A wire network of seven cells at flux 1/10 per square

1 2 3 4
1 1 5 6
7 7 5 6

Equal digits mark the unit squares of one cell, and thin wires follow the cells' outlines. With f = 1/10 flux quanta per square, bound the lowest eigenvalue λ of (−i d/ds − a)², where a is the vector potential along a wire and junctions are Kirchhoff. In a superconductor, λ sets the Little–Parks shift of Tc.

Bounds are rounded outwards (lower ones down, upper ones up). Percentages come from the printed bounds.

From the picture's lower left corner, the junctions are at A(1, 3), B(2, 3), C(3, 3), D(2, 2), E(3, 2), F(4, 2), G(0, 1), H(2, 1), I(2, 0), J(3, 0). A ring of length P whose flux is δ from an integer costs at least (2πδ/P)². Share out each wire's kinetic energy among rings:

cells enclosed | wires | P | flux | level | share | share×level ≥
7 | GH GI HI | 6 | 1/5 | π²/225 | 2/5 | 0.0175
1, 2 | AB AG BD DH GH | 8 | 2/5 | π²/100 | 3/10 | 0.0296
1, 5 | AD AG DE EJ GH HI IJ | 12 | 1/2 | π²/144 | 1/10 | 0.0068
1, 7 | AD AG DH GI HI | 10 | 1/2 | π²/100 | 1/5 | 0.0197
3, 4 | BC BD CF DE EF | 6 | 1/5 | π²/225 | 1/10 | 0.0043
4, 6 | CE CF EJ FJ | 8 | 3/10 | 9π²/1600 | 2/5 | 0.0222
5, 6 | DE DH EF FJ HI IJ | 8 | 2/5 | π²/100 | 1/10 | 0.0098
1, 5, 7 | AD AG DE EJ GI IJ | 12 | 7/10 | π²/400 | 1/5 | 0.0049
2, 3, 4 | AB AD BC CF DE EF | 8 | 3/10 | 9π²/1600 | 2/5 | 0.0222
3, 5, 6 | BC BD CE DH EF FJ HI IJ | 10 | 1/2 | π²/100 | 1/5 | 0.0197
3, 5, 7 | BC BD CE DH EJ GH GI IJ | 12 | 1/2 | π²/144 | 1/5 | 0.0137
2, 3, 4, 6 | AB AD BC CF DE EJ FJ | 12 | 1/2 | π²/144 | 1/10 | 0.0068

No wire's shares may exceed 1 in all, and each wire collects share×level from every ring through it. The phase θ is for later.

wire | cells beside it | ℓ | θ = 2πf∫x dy | share used | cost per probability
AB | 2 | 1 | 0 | 4/5 | 0.0296 + 0.0222 + 0.0068 = 0.0586
AD | 1, 2 | 2 | −π/5 | 1 | 0.0068 + 0.0197 + 0.0049 + 0.0222 + 0.0068 = 0.0604
AG | 1 | 3 | 0 | 4/5 | 0.0296 + 0.0068 + 0.0197 + 0.0049 = 0.0610
BC | 3 | 1 | 0 | 1 | 0.0043 + 0.0222 + 0.0197 + 0.0137 + 0.0068 = 0.0667
BD | 2, 3 | 1 | −2π/5 | 4/5 | 0.0296 + 0.0043 + 0.0197 + 0.0137 = 0.0673
CE | 3, 4 | 1 | −3π/5 | 4/5 | 0.0222 + 0.0197 + 0.0137 = 0.0556
CF | 4 | 2 | −4π/5 | 1 | 0.0043 + 0.0222 + 0.0222 + 0.0068 = 0.0555
DE | 3, 5 | 1 | 0 | 1 | 0.0068 + 0.0043 + 0.0098 + 0.0049 + 0.0222 + 0.0068 = 0.0548
DH | 1, 5 | 1 | −2π/5 | 1 | 0.0296 + 0.0197 + 0.0098 + 0.0197 + 0.0137 = 0.0925
EF | 4, 6 | 1 | 0 | 4/5 | 0.0043 + 0.0098 + 0.0222 + 0.0197 = 0.0560
EJ | 5, 6 | 2 | −6π/5 | 1 | 0.0068 + 0.0222 + 0.0049 + 0.0137 + 0.0068 = 0.0544
FJ | 6 | 3 | −8π/5 | 4/5 | 0.0222 + 0.0098 + 0.0197 + 0.0068 = 0.0585
GH | 1, 7 | 2 | 0 | 1 | 0.0175 + 0.0296 + 0.0068 + 0.0137 = 0.0676
GI | 7 | 3 | 0 | 1 | 0.0175 + 0.0197 + 0.0049 + 0.0137 = 0.0558
HI | 5, 7 | 1 | −2π/5 | 1 | 0.0175 + 0.0068 + 0.0197 + 0.0098 + 0.0197 = 0.0735
IJ | 5 | 1 | 0 | 4/5 | 0.0068 + 0.0098 + 0.0049 + 0.0197 + 0.0137 = 0.0549

The cheapest wire bounds the whole, so λ ≥ 0.0544, set by EJ. From above, London's trial state has constant modulus. If its phase winds (1, 0, 0, 0, 0, 0, 0) times around the cells, its loop currents 2πj obey Kirchhoff's equations, with lengths as resistances and winding − flux as the source:

8j₁ − 2j₂ − j₅ − 2j₇ = 1 − 3/10
−2j₁ + 4j₂ − j₃ = −1/10
−j₂ + 4j₃ − j₄ − j₅ = −1/10
−j₃ + 4j₄ − j₆ = −1/10
−j₁ − j₃ + 6j₅ − 2j₆ − j₇ = −1/5
−j₄ − 2j₅ + 6j₆ = −1/5
−2j₁ − j₅ + 6j₇ = −1/5

Thus j ≈ (0.0773, 0.0010, −0.0507, −0.0525, −0.0513, −0.0592, −0.0161), and Σj×(right side) ≈ 0.08965. Times 4π², over the total length 26, this gives λ ≤ 0.1362. The windings (0, 0, 0, 0, 0, 0, 0) give the next-lowest value, 0.1632.

Solving on each wire gives an exact count. The levels below k² number Σ⌊kℓ/π⌋ plus the negative pivots of the Hermitian matrix with diagonal Σ cot kℓ and off-diagonals −Σexp(iθ)/sin kℓ.

Here every kℓ is below π, so only the pivots count.

k | pivots, A to J | count
0.336 | 4.75, 6.65, 5.60, 6.44, 5.99, 1.69, 1.72, 3.20, 3.08, 0.0043 | 0
0.3361 | 4.75, 6.65, 5.60, 6.44, 5.99, 1.68, 1.71, 3.20, 3.08, −0.00033 | 1

The count gives 0.112896 ≤ λ ≤ 0.112964. The rings reach 48% of that upper bound, and London's exceeds it by 21%.

The three methods at this and other fields:

flux f | rings' bound, best shares | λ | London's bound | windings
1/20 | 0.0210 | 0.0394 to 0.0395 | 0.0408 | (0, 0, 0, 0, 0, 0, 0)
1/10 | 0.0572 | 0.112896 to 0.112964 | 0.137 | (1, 0, 0, 0, 0, 0, 0)
1/5 | 0.0752 | 0.163 to 0.164 | 0.205 | (1, 0, 0, 0, 1, 0, 0)
3/10 | 0.0796 | 0.180 to 0.181 | 0.289 | (1, 0, 0, 0, 1, 1, 1)
2/5 | 0.0550 | 0.130 to 0.131 | 0.261 | (1, 0, 1, 0, 1, 1, 1)
1/2 | 0.0682 | 0.0989 to 0.0990 | 0.244 | (2, 0, 1, 0, 1, 1, 1)